Density-matrix bounds for chloroform (CHCl₃) as the C–Cl1 bond stretches, (8e, 8o)

The model geometry is C3v, with these bond lengths in Å: each C–Cl 1.77; C–H 1.09. Angle: Cl1–C–Cl2 110°. From there C–Cl1 is set to r = 1.5, 1.77, 2.1, 2.6, 3, 3.5 and 4.4 Å, the pieces moving rigidly. At each point H is the Coulomb Hamiltonian of 8 electrons in the 8 natural orbitals of a ¹A′ CASSCF/6-31G solution, with 25 inner orbitals (15 a′, 10 a″) kept full. This finite model is defined by its integrals in double precision, and its lower bounds say nothing about the continuum.

Orbitals at 1.77 Å (Cs labels; main atomic weights):
1 (a′): σ(C–H); C 2s 38%, H 1s 33%
2 (a′): σ(C–Cl, C–H); Cl 3p 43%, C 2p 35%
3 (a′): σ(C–Cl1); Cl1 3p 40%, C 2p 39%
4 (a″): σ(C–Cl2, C–Cl3); Cl2/Cl3 3p 59%, C 2p 39%
5 (a′): σ*(C–Cl); Cl 3p 47%, C 2s 29%
6 (a′): σ*(C–Cl1); C 2p 51%, Cl1 3p 25%
7 (a″): σ*(C–Cl2, C–Cl3); C 2p 51%, Cl2/Cl3 3p 37%
8 (a′): σ*(C–H); H 1s 56%, C 2p 22%

E(r) is H's lowest singlet eigenvalue, in millihartree (mEh) from −1416.772 hartree. The correlation energy will mean its depth below the restricted Hartree–Fock solution of H that is reached from Φ, the closed-shell determinant of these orbitals with most weight in that state. How do the lower bounds hold up along this path, and do MP2 or coupled cluster fall below them?

Energy bounds are rounded outwards (lower ones down, upper ones up), and MP2, CCSD and CCSD(T) energies towards E. The bounds' gaps, and the percentages that follow, come from the printed numbers.

⟨H⟩ is linear in the one- and two-electron density matrices (the moments), so its minimum under conditions that every state obeys is a lower bound, here certified in interval arithmetic. The minimizing moments are called the optimum. With annihilators a, occupations n = a†a and their total N, ⟨B†B⟩ ≥ 0 for any linear combination B of monomials aa (D), a†a† (Q) or a†a (G). For aaa (T1) or a†aa (T2), the three-electron terms cancel in ⟨B†B + BB†⟩ ≥ 0. The moments are spin-invariant, and obey the sum rules ⟨X(N − 8)⟩ = ⟨XS_z⟩ = 0 for X = 1 or a†a.

Full CI gives the trial state Ψ (¹A′), which is numerically exact, so the gaps below are the lower bounds' own slack.
r | natural occupations | weight of Φ | correlation energy | E ≤
1.5 Å | 1.98 1.98 1.97 1.97 0.03 0.03 0.02 0.02 | 0.95 | 94.5 | −23.098
1.77 Å | 1.98 1.97 1.96 1.96 0.04 0.03 0.03 0.02 | 0.94 | 103 | −103.485
2.1 Å | 1.98 1.96 1.96 1.92 0.08 0.04 0.04 0.02 | 0.92 | 115 | −97.790
2.6 Å | 1.98 1.96 1.96 1.76 0.24 0.04 0.04 0.02 | 0.84 | 140 | −53.658
3 Å | 1.98 1.96 1.96 1.53 0.47 0.04 0.03 0.02 | 0.73 | 171 | −30.596
3.5 Å | 1.98 1.96 1.96 1.26 0.74 0.04 0.03 0.02 | 0.60 | 212 | −20.055
4.4 Å | 1.98 1.96 1.96 1.03 0.97 0.04 0.03 0.02 | 0.49 | 264 | −17.512

Lower bounds, with each gap as a share of the correlation energy:
r | DQ | DQG | DQG+T1 | DQG+T1+T2
1.5 Å | −512 (517%) | −38.68 (16%) | −27.00 (4.1%) | −23.474 (0.40%)
1.77 Å | −635 (516%) | −122.33 (18%) | −108.32 (4.7%) | −104.004 (0.50%)
2.1 Å | −655 (485%) | −118.5 (18%) | −103.58 (5.0%) | −98.443 (0.57%)
2.6 Å | −618 (403%) | −75.6 (16%) | −60.30 (4.7%) | −54.364 (0.50%)
3 Å | −620 (345%) | −53.0 (13%) | −37.31 (3.9%) | −31.252 (0.38%)
3.5 Å | −630 (288%) | −42.4 (11%) | −26.37 (3.0%) | −20.665 (0.29%)
4.4 Å | −649 (239%) | −39.8 (8.4%) | −23.41 (2.2%) | −18.112 (0.23%)
mean seconds | 0.1 | 0.2 | 0.6 | 4.9

Next is the DQG optimum, uncertified. An eigenvalue is the least value of a condition's mean square over B with coefficients of norm 1 (– if above −10⁻⁵).
r | DQG gap | largest difference from Ψ's occupations | T1 eigenvalue | T2 eigenvalue | gap closed by T1
1.5 Å | 15.582 | 0.0068 | −0.0099 | −0.016 | 75%
1.77 Å | 18.845 | 0.0093 | −0.013 | −0.020 | 74%
2.1 Å | 20.71 | 0.010 | −0.014 | −0.022 | 72%
2.6 Å | 21.942 | 0.011 | −0.014 | −0.023 | 70%
3 Å | 22.404 | 0.012 | −0.015 | −0.024 | 70%
3.5 Å | 22.345 | 0.012 | −0.015 | −0.024 | 72%
4.4 Å | 22.288 | 0.011 | −0.015 | −0.024 | 74%

At 1.77 Å, Ψ has the leading weights |22220000⟩ 0.938, |21121100⟩ 0.0072, |21211010⟩ 0.0072 (digits are occupations of that point's natural orbitals, in order). The DQG optimum violates T1, for example on orbitals 1 [σ(C–H)], 6 [σ*(C–Cl1)], 7 [σ*(C–Cl2, C–Cl3)] and 8 [σ*(C–H)]. Take B₁ = a₈↑a₆↓a₆↑, B₂ = a₈↑a₇↓a₇↑ and B₃ = a₈↑a₁↓a₁↑ (braces are anticommutators).
rounded mean of | Ψ | DQG
{B₁†, B₁} = n₆↑n₆↓n₈↑ + (1−n₆↑)(1−n₆↓)(1−n₈↑) = 1 − n₆↑ − n₆↓ − n₈↑ + n₆↑n₆↓ + n₆↑n₈↑ + n₆↓n₈↑ | 0.965 | 0.970
{B₂†, B₂} = n₇↑n₇↓n₈↑ + (1−n₇↑)(1−n₇↓)(1−n₈↑) | 0.965 | 0.970
{B₃†, B₃} = n₁↑n₁↓n₈↑ + (1−n₁↑)(1−n₁↓)(1−n₈↑) | 0.002 | 0.002
{B₁†, B₂} = [n₈↑ + (1−n₈↑)]a†₆↑a†₆↓a₇↓a₇↑ = a†₆↑a†₆↓a₇↓a₇↑ | 0.003 | 0.004
{B₁†, B₃} = [n₈↑ + (1−n₈↑)]a†₆↑a†₆↓a₁↓a₁↑ = a†₆↑a†₆↓a₁↓a₁↑ | −0.020 | −0.056
{B₂†, B₃} = [n₈↑ + (1−n₈↑)]a†₇↑a†₇↓a₁↓a₁↑ = a†₇↑a†₇↓a₁↓a₁↑ | −0.020 | −0.056
For B = B₁ + B₂ + 12B₃, the last column gives ⟨B†B + BB†⟩ = 0.970 + 0.970 + 144×0.002 + 2×0.004 − 24×0.056 − 24×0.056 = −0.452, against 1.264 in Ψ. Alone, this 3×3 block gives E ≥ −121.57, closing 4.0% of the gap.

That optimum also violates T2, for example on orbitals 1 [σ(C–H)], 3 [σ(C–Cl1)], 6 [σ*(C–Cl1)] and 8 [σ*(C–H)]. Take B₁ = a†₆↓a₈↓a₈↑ and B₂ = a†₃↓a₈↑a₁↓.
rounded mean of | Ψ | DQG
{B₁†, B₁} = (1−n₆↓)n₈↑n₈↓ + n₆↓(1−n₈↑)(1−n₈↓) = n₆↓ − n₆↓n₈↑ − n₆↓n₈↓ + n₈↑n₈↓ | 0.0230 | 0.0214
{B₂†, B₂} = n₁↓(1−n₃↓)n₈↑ + (1−n₁↓)n₃↓(1−n₈↑) | 0.0048 | 0.0014
{B₁†, B₂} = −[n₈↑ + (1−n₈↑)]a†₃↓a†₈↓a₆↓a₁↓ = −a†₃↓a†₈↓a₆↓a₁↓ | −0.0067 | −0.0079
In the last column the cross term's size exceeds the Cauchy–Schwarz limit √(0.0214×0.0014) = 0.0055. For B = B₁ + 2B₂, ⟨B†B + BB†⟩ = 0.0214 + 4×0.0014 − 4×0.0079 = −0.0046, against 0.0154 in Ψ. Alone, this 2×2 block gives E ≥ −122.29, closing 0.2% of the gap.

At 3 Å, where the DQG gap is largest in mEh, Ψ has the leading weights |22220000⟩ 0.729, |22202000⟩ 0.219, |21120110⟩ 0.0084. The DQG optimum violates T1, for example on orbitals 3 [σ(C–Cl2, C–Cl3)] and 6, 7 [σ*(C–Cl2, C–Cl3)]. Take B₁ = a₇↑a₆↓a₆↑ and B₂ = a₇↑a₃↓a₃↑.
rounded mean of | Ψ | DQG
{B₁†, B₁} = n₆↑n₆↓n₇↑ + (1−n₆↑)(1−n₆↓)(1−n₇↑) = 1 − n₆↑ − n₆↓ − n₇↑ + n₆↑n₆↓ + n₆↑n₇↑ + n₆↓n₇↑ | 0.961 | 0.966
{B₂†, B₂} = n₃↑n₃↓n₇↑ + (1−n₃↑)(1−n₃↓)(1−n₇↑) | 0.004 | 0.000
{B₁†, B₂} = [n₇↑ + (1−n₇↑)]a†₆↑a†₆↓a₃↓a₃↑ = a†₆↑a†₆↓a₃↓a₃↑ | −0.047 | −0.068
In the last column B₂ has a mean square of about zero, which by Cauchy–Schwarz leaves no room for such a cross term. For B = B₁ + 9B₂, ⟨B†B + BB†⟩ = 0.966 + 81×0.000 − 18×0.068 = −0.258, against 0.439 in Ψ. Alone, this 2×2 block gives E ≥ −52.8, closing 0.9% of the gap.

That optimum also violates T2, for example on orbitals 3 [σ(C–Cl2, C–Cl3)] and 6, 7 [σ*(C–Cl2, C–Cl3)]. Take B₁ = a†₃↓a₇↑a₆↑ and B₂ = a†₆↓a₇↑a₃↑.
rounded mean of | Ψ | DQG
{B₁†, B₁} = (1−n₃↓)n₆↑n₇↑ + n₃↓(1−n₆↑)(1−n₇↑) = n₃↓ − n₃↓n₆↑ − n₃↓n₇↑ + n₆↑n₇↑ | 0.9618 | 0.9677
{B₂†, B₂} = n₃↑(1−n₆↓)n₇↑ + (1−n₃↑)n₆↓(1−n₇↑) | 0.0048 | 0.0020
{B₁†, B₂} = −[n₇↑ + (1−n₇↑)]a†₆↑a†₆↓a₃↓a₃↑ = −a†₆↑a†₆↓a₃↓a₃↑ | 0.0473 | 0.0678
In the last column the cross term's size exceeds the Cauchy–Schwarz limit √(0.9677×0.0020) = 0.0440. For B = B₁ − 10B₂, ⟨B†B + BB†⟩ = 0.9677 + 100×0.0020 − 20×0.0678 = −0.1883, against 0.4958 in Ψ. Alone, this 2×2 block gains next to nothing.

At 4.4 Å, Ψ has the leading weights |22220000⟩ 0.491, |22202000⟩ 0.459, |21120110⟩ 0.0057. The DQG optimum violates T1, for example on orbitals 3 [σ(C–Cl2, C–Cl3)] and 6, 7 [σ*(C–Cl2, C–Cl3)]. Take B₁ = a₇↑a₆↓a₆↑ and B₂ = a₇↑a₃↓a₃↑.
rounded mean of | Ψ | DQG
{B₁†, B₁} = n₆↑n₆↓n₇↑ + (1−n₆↑)(1−n₆↓)(1−n₇↑) = 1 − n₆↑ − n₆↓ − n₇↑ + n₆↑n₆↓ + n₆↑n₇↑ + n₆↓n₇↑ | 0.962 | 0.967
{B₂†, B₂} = n₃↑n₃↓n₇↑ + (1−n₃↑)(1−n₃↓)(1−n₇↑) | 0.004 | 0.000
{B₁†, B₂} = [n₇↑ + (1−n₇↑)]a†₆↑a†₆↓a₃↓a₃↑ = a†₆↑a†₆↓a₃↓a₃↑ | −0.048 | −0.067
In the last column B₂ has a mean square of about zero, which by Cauchy–Schwarz leaves no room for such a cross term. For B = B₁ + 9B₂, ⟨B†B + BB†⟩ = 0.967 + 81×0.000 − 18×0.067 = −0.239, against 0.422 in Ψ. Alone, this 2×2 block, the better of two tried, gives E ≥ −39.5, closing 1.3% of the gap.

MP2, CCSD (iterated from the CISD amplitudes) and CCSD(T) are floating-point values for the same H, on the restricted Hartree–Fock solution that Φ relaxes to. A value below a lower bound is marked with the first rung that shows it. Unmarked values lie above E.
r | HOMO–LUMO gap (hartree) | MP2 | CCSD | CCSD(T)
1.5 Å | 0.90 | −8.0 | −22.12 | −22.85
1.77 Å | 0.86 | −85.9 | −102.17 | −103.16
2.1 Å | 0.63 | −75.5 | −95.98 | −97.35
2.6 Å | 0.40 | −18.3 | −50.8 | −53.38
3 Å | 0.29 | 19.9 | −26.6 | −31.90 < DQG+T1+T2
3.5 Å | 0.21 | 43.7 | −15.4 | −26.4 < DQG+T1
4.4 Å | 0.13 | 27.7 | −13.0 | −34.6 < DQG+T1
CCSD(T) is below this H's exact energy at 3 Å, 3.5 Å and 4.4 Å, at 4.4 Å by at least −18.112 − (−34.6) = 16.488 mEh (6.2% of the correlation energy).

One point's lower bound and another's upper bound enclose E(4.4 Å) − E(1.77 Å), which the trial energies put at 85.973.
conditions | at least | at most | width over that
DQG | −39.8 − (−103.485) = 63.685 | −17.512 − (−122.33) = 104.818 | 48%
DQG+T1 | −23.41 − (−103.485) = 80.075 | −17.512 − (−108.32) = 90.808 | 12%
DQG+T1+T2 | −18.112 − (−103.485) = 85.373 | −17.512 − (−104.004) = 86.492 | 1.3%
DQG+T1+T2 proves that 1.77 Å is the lowest of these points in this orbital space, whereas DQG+T1 cannot rule out 2.1 Å.